Saturation field of competing exchange on the pendant-spin triakis triangular lattice, J = (0.8, 0.5, −2, 1)

Spins 1/2 sit on the infinite triakis triangular lattice with one extra site hanging from every site. Its 2D cell has six sites (A, B1, B2, C, D1, D2), and A(1,0) is A shifted by (1,0) cells. Each cell's twelve bonds form four symmetry classes:
class 1, J₁ = 0.8: A–A(1,0), A–A(0,1), A–A(1,−1) (making a connected net)
class 2, J₂ = 0.5: A–B1, A–B1(−1,0), A–B1(0,−1), A–B2, A–B2(1,0), A–B2(0,1) (making a connected net)
class 3, J₃ = −2: A–C (to the pendant sites, making dimers)
class 4, J₄ = 1: B1–D1, B2–D2 (to the pendant sites, making dimers)
H = Σ J Sᵢ·Sⱼ − h Σ Sᶻᵢ counts each bond once, with ħ = 1. Bound h*, the least h at which the fully polarized state is a ground state.

Bounds are rounded outwards (lower ones down, upper ones up). Gaps come from the printed bounds.

Let p₁, p₂, p₃, p₄ average the singlet projector Π = 1/4 − S·S by class, and n average ν = 1/2 − Sᶻ. A cell's energy exceeds the polarized state's by −2.4 p₁ − 3p₂ + 2p₃ − 2p₄ + 6hn. Since 0 ≤ Πᵢⱼ ≤ νᵢ + νⱼ, and the antiferromagnetic couplings sum to 7.8 at A, 2.5 at B1, 0 at C and 1 at D1, h* ≤ 7.8.

Give a magnon, or one flipped spin, the amplitudes u = 10, −1, −1, 2, 0, 0 on A, B1, B2, C, D1, D2, changing sign with each step along the second axis. A bond's Π is then (Δu)²/2, and by class Σ(Δu)² is 2 × 20² = 800, 2 × 9² + 4 × 11² = 646, 64 and 2 × 1² = 2. So h* ≥ (0.8 × 800 + 0.5 × 646 − 2 × 64 + 2)/(2 × 106) = 837/212 > 3.948.

This optimized state lies below the polarized one for h under its entry, by interval arithmetic.
state | h* ≥
one magnon, with Bloch phases (120°, −120°) per cell | 4.289
A search for compact bound states of two, three or four magnons found none that beats one magnon.

Spread the coefficients of −2.4 p₁ − 3p₂ + 2p₃ − 2p₄ + 6hn over a cluster to make an operator W, perhaps with added terms whose weights cancel over equivalent places. If W ≥ 0, then summing its symmetry copies shows that no state lies below the polarized one, so h* ≤ h. Here is one of 3 clusters tried with tuned weights, the best trade-off of bound and simplicity in its size range:
I, B1 with its four neighbours and three further sites: B1, D1, A, A(1,0), A(0,1), C, C(1,0), C(0,1)
The table has the best h at which a search by Newton's method certified each, to 0.001, with the number of free weights in brackets.
cluster | sites | equal weights | tuned weights | added pair terms | added three-site terms | gap relative to 4.289 | seconds
I | 8 | 4.290 | none free | none free | none free | 0.023% | 0.3

At h = 4.29, number the sites of I from 1 to 8 and share out these weights evenly:
Π, class 1, total −2.4: −2.4 over 3–4, 3–5, 4–5
Π, class 2, total −3: −3 over 1–3, 1–4, 1–5
Π, class 3, total 2: 2 over 3–6, 4–7, 5–8
Π, class 4, total −2: −2 over 1–2
ν, A sites, total 4.29: 4.29 over 3, 4, 5
ν, B sites, total 8.58: 8.58 over 1
ν, C sites, total 4.29: 4.29 over 6, 7, 8
ν, D sites, total 8.58: 8.58 over 2
With 1 to 6 flipped spins, W's lowest levels are 0.00031, 1.0, 2.2, 3.6, 5.1, 7.0, and no other sector of flipped spins goes below the least of them. Interval Cholesky factorization proves W ≥ 0.00031 outside the polarized state, where it vanishes, so h* ≤ 4.29.

So 4.289 ≤ h* ≤ 4.290. The two sides are only 0.001 apart.